Heat-bath dynamics of the Blume–Emery–Griffiths chain

Each site of an infinite chain has a spin +, 0 or −. A configuration's weight has a factor 1/2 for each bond +− or −+ and 2 for each spin +. At rate 1 each site is redrawn given all the others. Bound the generator's gap Δ in equilibrium.

All bounds are rounded outwards (lower ones down, upper ones up). The percentage width comes from the printed bounds, as does the percentage after “at least”, which is rounded down.

Minus the generator is H = Σhᵢ, with projectors hᵢ = 1 − (conditional average over site i). In each context, with a dot for that site, the odds of +:0:− are
8:4:1 in +·+
4:2:1 in +·0 0·+
2:2:1 in +·− −·+
2:1:1 in 0·0
1:1:1 in 0·− −·0
1:2:2 in −·−

Path coupling gives Δ ≥ κ if a one-site difference between two copies always heals faster, by κ, than it spreads. The difference heals at rate 1, and spreads at the total variation by which it shifts a neighbour's law. When the site beyond is +, 0, −, that is:
difference | either side | worst total
+/0 | 6/91, 3/28, 2/15 | 4/15
+/− | 14/65, 5/21, 1/5 | 10/21
0/− | 6/35, 1/6, 2/15 | 12/35
So κ = 1 − 10/21 = 11/21.

H² is H plus anticommutators, and only nearby ones can be negative. They obey {hᵢ,hⱼ} ≥ −c(hᵢ + hⱼ), with c the largest canonical correlation below 1 between the two sites, given the rest. The leading cases, one for each nonzero value:
context | joint weights | c²
+··+ | [[16,8,2], [8,4,2], [2,2,1]] | 207025x² − 5756x + 16 = 0, x = 0.0247
+··0 | [[8,4,2], [4,2,2], [1,1,1]] | 9555x² − 356x + 1 = 0, x = 0.0342
+··− | [[8,8,4], [4,4,4], [1,2,2]] | 34125x² − 1310x + 4 = 0, x = 0.0350
0··0 | [[4,2,1], [2,1,1], [1,1,1]] | 7056x² − 337x + 1 = 0, x = 0.0446
0··− | [[4,4,2], [2,2,2], [1,2,2]] | 6300x² − 295x + 1 = 0, x = 0.0431
−··− | [[2,2,1], [2,2,2], [1,2,2]] | (225x − 1)(25x − 1) = 0, x = 1/25
So c ≤ 0.212: H² ≥ (1 − 2c)H gives Δ ≥ 0.576.

The transfer matrix on +, 0, − is [[4,2,1], [4,2,2], [2,2,2]]/2. From 2x³ − 8x² + 3x + 1 = 0 its top eigenvalue is 3.536, with left vector (1, 0.5591, 0.4176) and right (1, 1.118, 0.8353). Unrounded, these give P(++) = 0.287, P(+0) = 0.160, P(+−) = 0.0598, P(0+) = 0.160, P(00) = 0.0896, P(0−) = 0.0669, P(−+) = 0.0598, P(−0) = 0.0669, P(−−) = 0.0500.

Upper bounds. A test function Σₓe^(ikx)uₓ gives Δ ≤ f/S, its Dirichlet form over its variance, per site. Below, [w] is 1 where the string w occurs and 0 elsewhere. For u = spin at k = 0, f sums probability × rate × |change|² over one direction of each move that contributes: +(0→+)+ 0.0810 × 8/13 × 1; +(0→+)0 0.0453 × 4/7 × 1; +(0→+)− 0.0338 × 2/5 × 1; +(−→+)+ 0.0203 × 8/13 × 4; +(−→+)0 0.0227 × 4/7 × 4; +(−→+)− 0.0169 × 2/5 × 4; +(−→0)+ 0.0203 × 4/13 × 1; +(−→0)0 0.0227 × 2/7 × 1; +(−→0)− 0.0169 × 2/5 × 1; 0(0→+)+ 0.0453 × 4/7 × 1; 0(0→+)0 0.0253 × 1/2 × 1; 0(0→+)− 0.0189 × 1/3 × 1; 0(−→+)+ 0.0227 × 4/7 × 4; 0(−→+)0 0.0253 × 1/2 × 4; 0(−→+)− 0.0189 × 1/3 × 4; 0(−→0)+ 0.0227 × 2/7 × 1; 0(−→0)0 0.0253 × 1/4 × 1; 0(−→0)− 0.0189 × 1/3 × 1; −(0→+)+ 0.0338 × 2/5 × 1; −(0→+)0 0.0189 × 1/3 × 1; −(0→+)− 0.0141 × 1/5 × 1; −(−→+)+ 0.0169 × 2/5 × 4; −(−→+)0 0.0189 × 1/3 × 4; −(−→+)− 0.0141 × 1/5 × 4; −(−→0)+ 0.0169 × 2/5 × 1; −(−→0)0 0.0189 × 1/3 × 1; −(−→0)− 0.0141 × 2/5 × 1. S is the Fourier sum of the covariances at all distances, and both come from unrounded values. The best few distinct bounds from each length of string, with k the best multiple of π/2 or π/3 for each u:
u | mean | covariance at distance 0, 1, … | k | S | f | Δ ≤
spin | 0.330 | 0.575, 0.108, 0.0207 | 0 | 0.842 | 0.534 | 0.635
[+] | 0.507 | 0.250, 0.0299, 0.00676 | 0 | 0.3263 | 0.2368 | 0.726
[0] | 0.317 | 0.216, −0.0107, 0.00104 | π | 0.2399 | 0.2142 | 0.893
[−] | 0.177 | 0.145, 0.0187, 0.00411 | 0 | 0.1931 | 0.1373 | 0.712
[++] | 0.287 | 0.204, 0.0800, 0.00957 | 0 | 0.3888 | 0.3677 | 0.946
[−−] | 0.0500 | 0.0475, 0.0116, 0.00150 | 0 | 0.0746 | 0.0862 | 1.16
[+++] | 0.162 | 0.136, 0.0654, 0.0256 | 0 | 0.326 | 0.381 | 1.17
[+0+] | 0.0810 | 0.0745, −0.00657, 0.00640 | π | 0.099169 | 0.14676 | 1.48
Optimizing u on 2, 3, 4, 5 sites (6, 18, 54, 162 parameters, 0.1 s) gives Δ ≤ 0.6315, 0.63101, 0.63098, 0.63098 at k = 0.

Lower bounds. Let εₘ be the least nonzero level of m consecutive terms with the worst fixed boundary. Terms more than 1 apart commute, so their products are ≥ 0, and ‖h‖ ≤ 1. Squaring the block and adding its translates, as Knabe did, then gives Δ ≥ (mεₘ − 1)/(m − 1). Gosset and Mozgunov's weights j(m + 1 − j) on the terms give (25/18)(ε₃ − 3/10) at m = 3. A semidefinite program also finds a γ for which H² − γH splits into positive m-term pieces and positive distant products, so Δ ≥ γ.
m | largest matrix | εₘ ≥ | that boundary | Knabe | Gosset–Mozgunov | unknowns in the program | γ | seconds
2 | 9 | 0.7888 | 0…0 | 0.5776 | 0.5776 | 27 | 0.616 | 0.05
3 | 27 | 0.7193 | −…− | 0.578 | 0.582 | 324 | 0.63020 | 0.1
4 | 81 | 0.6861 | −…− | 0.581 | 0.578 | – | not run | 0.03
5 | 243 | 0.6691 | −…− | 0.586 | 0.575 | – | not run | 0.2

So 0.63020 ≤ Δ ≤ 0.63098, a width of 0.12% of the upper bound. The level ε₅ exceeds Δ by at least 6.0%.